Twelve spin-½ bosons on Haldane's sphere at 2l = 7 with Coulomb repulsion, total spin 5

N = 12 spin-½ bosons share the 8 orbitals of one Landau level on a sphere, a finite shell with l = 7/2. That is one flux quantum above the value 2l = (1/2) N of the bosonic integer Hall ν = 2 state. With n_m the number of pairs of angular momentum 2l − m (spin triplets for even m, singlets otherwise), and Haldane's pseudopotentials V_m as coefficients,
H = 1.0012 n₀ + 0.5178 n₁ + 0.4028 n₂ + 0.3491 n₃ + 0.3187 n₄ + 0.3005 n₅ + 0.29 n₆ + 0.2851 n₇.
These are the rounded values for 1/r (in units of e²/εℓ) in the n = 0 Landau level, with r the chord in magnetic lengths ℓ and radius √(7/2). There is no neutralizing background. Bound the lowest energy E with total spin S = 5.

Bounds are rounded outwards (lower ones down, upper ones up), and the certificate's constant down. Gaps come from the printed numbers, and the shares of the excess are rounded to sum to 100%.

The 8 numbers n_m ≥ 0 sum to 66, of which S(S + 1)/2 + 3N(N − 2)/8 = 60 are triplets. Spread evenly over the pair states they give 40.08, the mean energy of all 204,204 states with S = S_z = 5. The best S = 5 vector in 8,776 occupation states (0.6 s) gives E ≤ 32.30. Gaps to the upper bound are given as shares of the 7.78 gained below that mean.

Minimizing ⟨H⟩ over mean n_m, under conditions that every state obeys, bounds E from below. The rank-k density multipole has the square G_k = 12 + 2 Σ R_k(m) n_m ≥ 0, where the 6j symbol in R_k(m) = 8(−1)^m{7/2 7/2 7−m; 7/2 7/2 k} makes it a polynomial in x = (7 − m)(8 − m)/31.5 − 1: R₁ = x, R₂ = (63 x² + 2 x − 21)/40. The spin density gives G′_k = 36 + 2 (Σ_triplet − 3 Σ_singlet) R_k n_m ≥ 0.
With G₁ alone, the minimum 26.12 has n₂ = 175/3, n₃ = 6 and n₄ = 5/3, where R₁ ≈ −0.048, −0.365, −0.619 and G₁ = 0.
With G₁ and G₂ alone, the minimum 30.98 has n₀ = 115/13, n₁ = 6, n₂ = 483/13 and n₆ = 14, where R₂ ≈ 0.467, −0.333, −0.524, 0.810 and G₁ = G₂ = 0.
With G₁, …, G₃ alone, the minimum 31.28 has n₀ ≈ 9.58, n₁ = 6, n₂ = 438/13, n₄ = 63/11 and n₆ = 11, where R₃ ≈ 0.212, −0.515, −0.013, 0.403, −0.619 and G₁ = G₂ = G₃ = 0.
Each row gives the bound, and the multipole that its minimum violates most (relative to its constant term), both from unrounded n_m.
conditions | E ≥ | gap | worst multipole | time
G_k, k ≤ 1 | 26.12 | 79% | G₂ = −53 | <1 ms
G_k, k ≤ 2 | 30.98 | 17% | G₃ = −8.7 | <1 ms
G_k, k ≤ 3 | 31.28 | 13% | all ≥ 0 | <1 ms
all G_k, G′_k | 31.28 | 13% | all ≥ 0 | 3 ms
Onsager's choice, subtracting the potential's own multipole expansion, gives 30.31 (gap 26%).

A rounded certificate for the full linear program subtracts
0.214 G₁ + 0.116 G₂ + 0.034 G₃ + 0.058 (triplets − 60)
from H, leaving the constant −0.8880 and pair energies ≥ 0.4871. So E ≥ 66·0.4871 − 0.8880 ≥ 31.26. The best trial state's excess of 1.04 over that sits, by unrounded values, in G₃ (39%), G₂ (38%), G₁ (8%), n₃ (7%) and n₅ (5%), with the other 3% in smaller terms. The unrounded certificate, which isn't printed, proves the stronger 31.28.

In all, 31.28 ≤ E ≤ 32.30, with the lower bound from the unrounded certificate.

The mean n_m at each optimum, and the structure factor from all the unrounded n_m (uncertified):
m | x | spread evenly | linear program | best trial
0 | 0.78 | 25.00 | 9.58 | 12.02
1 | 0.33 | 2.79 | 6.00 | 3.85
2 | −0.05 | 18.33 | 33.69 | 29.71
3 | −0.37 | 1.93 | 0 | 1.07
4 | −0.62 | 11.67 | 5.73 | 10.60
5 | −0.81 | 1.07 | 0 | 0.97
6 | −0.94 | 5.00 | 11.00 | 7.67
7 | −1.00 | 0.21 | 0 | 0.10
G_k/12 for k = 1, …, 7, linear program: 0, 0, 0, 3.54, 2.84, 1.55, 2.72.
Best trial: 0.03, 0.28, 1.00, 2.81, 2.65, 1.99, 2.34.

The same conditions, spin by spin:
S | E ≥ | E ≤
0 | 30.59 | 31.29
1 | 30.64 | 31.51
2 | 30.72 | 31.63
3 | 30.85 | 31.76
4 | 31.02 | 32.02
5 | 31.28 | 32.30
6 | 31.63 | 32.52
The ground state must have S ≤ 5. A Zeeman term −B S_z forces S = 6 when B > 1.24, and can't when 0 ≤ B < 0.05.